12 repelling beads joined by 11 springs into a tree

Classical beads a to l move in three dimensions. Each of the springs ab, bc, bh, bi, bj, bk, bl, cd, cg, de, df has the energy r²/2, and each of the 66 pairs of beads adds −ln r, r being their distance. Springs can cross. Enclose the lowest energy E₀.

Bounds are rounded outwards (lower ones down, upper ones up), the best c down, and energies in other dimensions up. Unless stated otherwise, gaps come from the printed bounds, and shares of the gap are rounded so that they add up.

For any w > 0, −ln r ≥ m(w) − wr²/2 with m = (1 + ln w)/2, and equality at w = 1/r². Giving each pair a weight w leaves Σ m(w) plus a quadratic form in the positions, with the matrix Ω = L − L(w), where L is the springs' graph Laplacian and L(w) that of the weights. So Ω ⪰ 0 proves E₀ ≥ Σ m(w).

Equal weights. The degrees are 1, 7, 3, 3, 1, 1, 1, 1, 1, 1, 1, 1, and det(λ − L) = λ(λ − 1)⁶(λ⁵ − 16λ⁴ + 82λ³ − 156λ² + 89λ − 12). Its lowest nonzero root, 0.1948, must cover the eigenvalue 12w of L(w), so w = 0.01623 (rounded down) and E₀ ≥ −102.99.

Paths. There are 11, 27, 16, 12 pairs at graph distances D = 1, 2, 3, 4. Try w = c/D². By Cauchy–Schwarz a pair's r² is at most D times the sum of r² along a shortest path, so it loads each spring there by c/D, shared equally among such paths. The loads, divided by c, are
bc: 1 + 8/2 + 14/3 + 12/4 = 12.6667
cd: 1 + 4/2 + 10/3 + 12/4 = 9.3333
ab bh bi bj bk bl: 1 + 6/2 + 2/3 + 2/4 = 5.1667
cg: 1 + 2/2 + 8/3 = 4.6667
de df: 1 + 2/2 + 2/3 + 6/4 = 4.1667
Loads up to 1 keep Ω ⪰ 0, so c ≈ 0.07895. The unrounded c gives m ≈ −0.7695, −1.4626, −1.8681, −2.1558 and E₀ ≥ −103.72. Testing Ω directly allows c = 0.1355, for −85.89.

Free weights. E is convex in the Gram matrix of the beads, so its minimum in 11 dimensions is easy to find, and its unrounded distances give the best w, here rounded down.
pairs | D | r | w | m | r in 3D
ab bh bi bj bk bl | 1 | 2.076 | 0.232 | −0.2305 | 2.02–2.26
bc | 1 | 4.415 | 0.0513 | −0.9850 | 4.44
cd | 1 | 3.477 | 0.0827 | −0.7463 | 3.49
cg | 1 | 1.431 | 0.488 | 0.1413 | 1.42
de df | 1 | 1.805 | 0.306 | −0.0921 | 1.81
ac ch ci cj ck cl | 2 | 5.553 | 0.0324 | −1.2148 | 5.30–6.69
ah ai aj ak al hi hj hk hl ij ik il jk jl kl | 2 | 2.970 | 0.113 | −0.5902 | 2.31–3.74
bd | 2 | 7.848 | 0.0162 | −1.5614 | 7.88
bg | 2 | 5.386 | 0.0344 | −1.1848 | 5.42
ce cf | 2 | 5.097 | 0.0384 | −1.1298 | 5.11
dg | 2 | 3.173 | 0.0993 | −0.6548 | 3.15
ef | 2 | 1.920 | 0.271 | −0.1528 | 1.92
ad dh di dj dk dl | 3 | 8.852 | 0.0127 | −1.6831 | 8.46–10.13
ag gh gi gj gk gl | 3 | 6.457 | 0.0239 | −1.3669 | 5.90–7.64
be bf | 3 | 9.419 | 0.0112 | −1.7459 | 9.46
eg fg | 3 | 4.702 | 0.0452 | −1.0483 | 4.68
ae af eh ei ej ek el fh fi fj fk fl | 4 | 10.386 | 0.00927 | −1.8405 | 9.86–11.69
Ω has the diagonal 0.115, 5.484, 2.107, 2.114, 0.273, 0.273, 0.145, 0.115, 0.115, 0.115, 0.115, 0.115, and exact elimination finds only the positive pivots 0.115, 0.375, 0.665, 1.30, 0.001, 0.0006, 0.0009, 0.002, 0.002, 0.002, 0.001. So E₀ ≥ −71.09. Weights of 14 digits (0.03 s) give −71.02, and with the best of 150 descents in 3D,
−71.02 ≤ E₀ ≤ −70.20.

Relative to the spring energy, which the virial theorem fixes at 33, the gap is 99% with equal weights, 102% with paths, 48% with the best c and 2.5% with free weights. The relaxed optimum spans 8 dimensions (numerically), with Σx² = 205, 4.41, 4.41, 4.41, 4.41, 4.41, 2.71, 1.84 along its principal axes. The trial has Σx² = 209, 12.1, 11.5. Of the gap, from unrounded values, under 0.1% is the quadratic form Ω, and the tangents lose over 99.9%, led by the rows of ah (79.1%), ac (6.0%) and ag (5.6%). The best energies found in 1D (−62.52) and in 2D (−68.72) obey the same bound.